Partition function of an Ising antiferromagnet on a prism over a 5-gon

Spins σ = ±1 on sites a to j have H = −ΣJσσ′ over 15 bonds.
J = −1: ab, ae, af, ch, fj, hi, ij
J = −2: bc, bg, cd, de, di, ej, fg, gh
Bound ln Z at kT = 3.

Bounds are rounded outwards (lower ones down, upper ones up), and the gaps between them come from the printed numbers.

As a trial state, keep only the tree af, bc, bg, cd, de, di, ej, fg, gh. Correlations multiply along it, with t₁ = tanh(1/3) = 0.3215 and t₂ = tanh(2/3) = 0.5828, so the other bonds' J⟨σσ⟩ are: ab via fg, t₁t₂²; ae via fgbcd, −t₁t₂⁵; ch via bg, t₂³; fj via gbcde, −t₂⁶; hi via gbcd, t₂⁵; ij via de, t₂³. Gibbs–Bogoliubov adds (t₁t₂² + 2t₂³ + t₂⁵ − t₁t₂⁵ − t₂⁶)/T to 10 ln 2 + ln cosh(1/3) + 8 ln cosh(2/3), so ln Z ≥ 8.816. Retuning the tree's correlations gives 8.868, with bg moving most, to −0.73.

If a random tree contains each bond with probability ρ, then H is the mean of tree models with couplings J/ρ, and convexity bounds ln Z from above. With the two trees
ae, bg, cd, ch, de, fj, gh, hi, ij
ab, af, bc, cd, de, di, ej, fg, gh
equally likely, ln Z ≤ 10 ln 2 + (13/2) ln cosh(2/3) + (5/2) ln cosh(4/3) ≤ 10.049. Weighting all spanning trees by Π|J| makes ρ = |J| times the effective resistance: it runs from about 0.44 on ch to about 0.71 on fg. The unrounded values give 9.926.

Any n sites can hold Σρ ≤ n − 1, and within that limit the best ρ evens out |J|/ρ. The densest part is the whole graph, with Σ|J| = 23 for nine tree bonds. So ln Z ≤ 10 ln 2 + 9 ln cosh(23/27) ≤ 9.865, whatever the signs.

Splitting Z by the relative signs of some spins merges them into one, which feels the sum of their fields. Each line bounds one branch's ln Z with its own best ρ, after any constant ΣJσσ′/T among the merged spins.
c = i: field −2b − 4d − 2h − j; 9 ln 2 + ln cosh(4/3) + 7 ln cosh(19/21) ≤ 9.4885
c = −i: field −2b + j; 9 ln 2 + 6 ln cosh(13/18) + 2 ln cosh(2/3) ≤ 8.0985
c = i = g: field −4b − 4d − 2f − 4h − j; 8 ln 2 + 3 ln cosh(4/3) + 4 ln cosh(11/12) ≤ 9.155
c = i = −g: field −4d + 2f − j; 8 ln 2 + ln cosh(4/3) + 3 ln cosh(8/9) + ln cosh(2/3) + ln cosh(1/3) ≤ 7.571
c = −i = g: field −4b − 2f − 2h + j; 8 ln 2 + ln cosh(4/3) + 4 ln cosh(3/4) + 2 ln cosh(2/3) ≤ 7.701
c = −i = −g: field 2f + 2h + j; 8 ln 2 + 6 ln cosh(2/3) + ln cosh(1/3) ≤ 6.845
c = i = g = f: field −a − 4b − 4d − 4h − 2j; −2/3 + 7 ln 2 + 3 ln cosh(4/3) + 3 ln cosh(1) ≤ 7.609
c = i = g = −f: field a − 4b − 4d − 4h; 2/3 + 7 ln 2 + 3 ln cosh(4/3) + 2 ln cosh(5/6) + ln cosh(2/3) ≤ 8.475
c = i = −g = f: field −a − 4d − 2j; 2/3 + 7 ln 2 + ln cosh(4/3) + 2 ln cosh(1) + ln cosh(2/3) + ln cosh(1/3) ≤ 7.356
c = i = −g = −f: field a − 4d; −2/3 + 7 ln 2 + ln cosh(4/3) + 3 ln cosh(2/3) + ln cosh(1/3) ≤ 5.570
c = −i = g = f: field −a − 4b − 2h; −2/3 + 7 ln 2 + ln cosh(4/3) + 4 ln cosh(2/3) + ln cosh(1/3) ≤ 5.778
c = −i = g = −f: field a − 4b − 2h + 2j; 2/3 + 7 ln 2 + ln cosh(4/3) + 3 ln cosh(7/9) + 2 ln cosh(2/3) ≤ 7.470
c = −i = −g = f: field −a + 2h; 2/3 + 7 ln 2 + 3 ln cosh(2/3) + 3 ln cosh(1/3) ≤ 6.305
c = −i = −g = −f: field a + 2h + 2j; −2/3 + 7 ln 2 + 5 ln cosh(2/3) + ln cosh(1/3) ≤ 5.278
The table sums Z over these branches and those of further splits, giving each its own retuned tree for the lower bound. The spins are picked greedily for the upper bound, in an untimed search. Gaps are relative to ln Z − 10 ln 2, which by enumeration is 2.194.
spins merged | ln Z ≥ | ln Z ≤ | gap | time
ci | 8.915 | 9.711 | 36% | 0.08 s
cig | 9.032 | 9.586 | 25% | 0.1 s
cigf | 9.078 | 9.347 | 12% | 0.2 s
cigfe | 9.121 | 9.186 | 3.0% | 0.1 s
cigfea | 9.124 | 9.125 | 0.046% | 0.07 s

Of five rings of 4 bonds, none is frustrated; of two rings of 5 bonds, all are frustrated. Enumeration gives the levels −19 (×2), −17 (×8), −15 (×8), −13 (×14), … and ln Z = 9.125. Bethe's choice ρ = 1 gives 8.973, which the bounds already show to be too low. At other temperatures, without branching, ln Z is bounded as follows.
T | tree ≥ | exact | reweighted ≤
12 | 7.04 | 7.07 | 7.14
6 | 7.39 | 7.48 | 7.73
3/2 | 14.05 | 14.30 | 16.32
3/4 | 26.22 | 26.29 | 31.37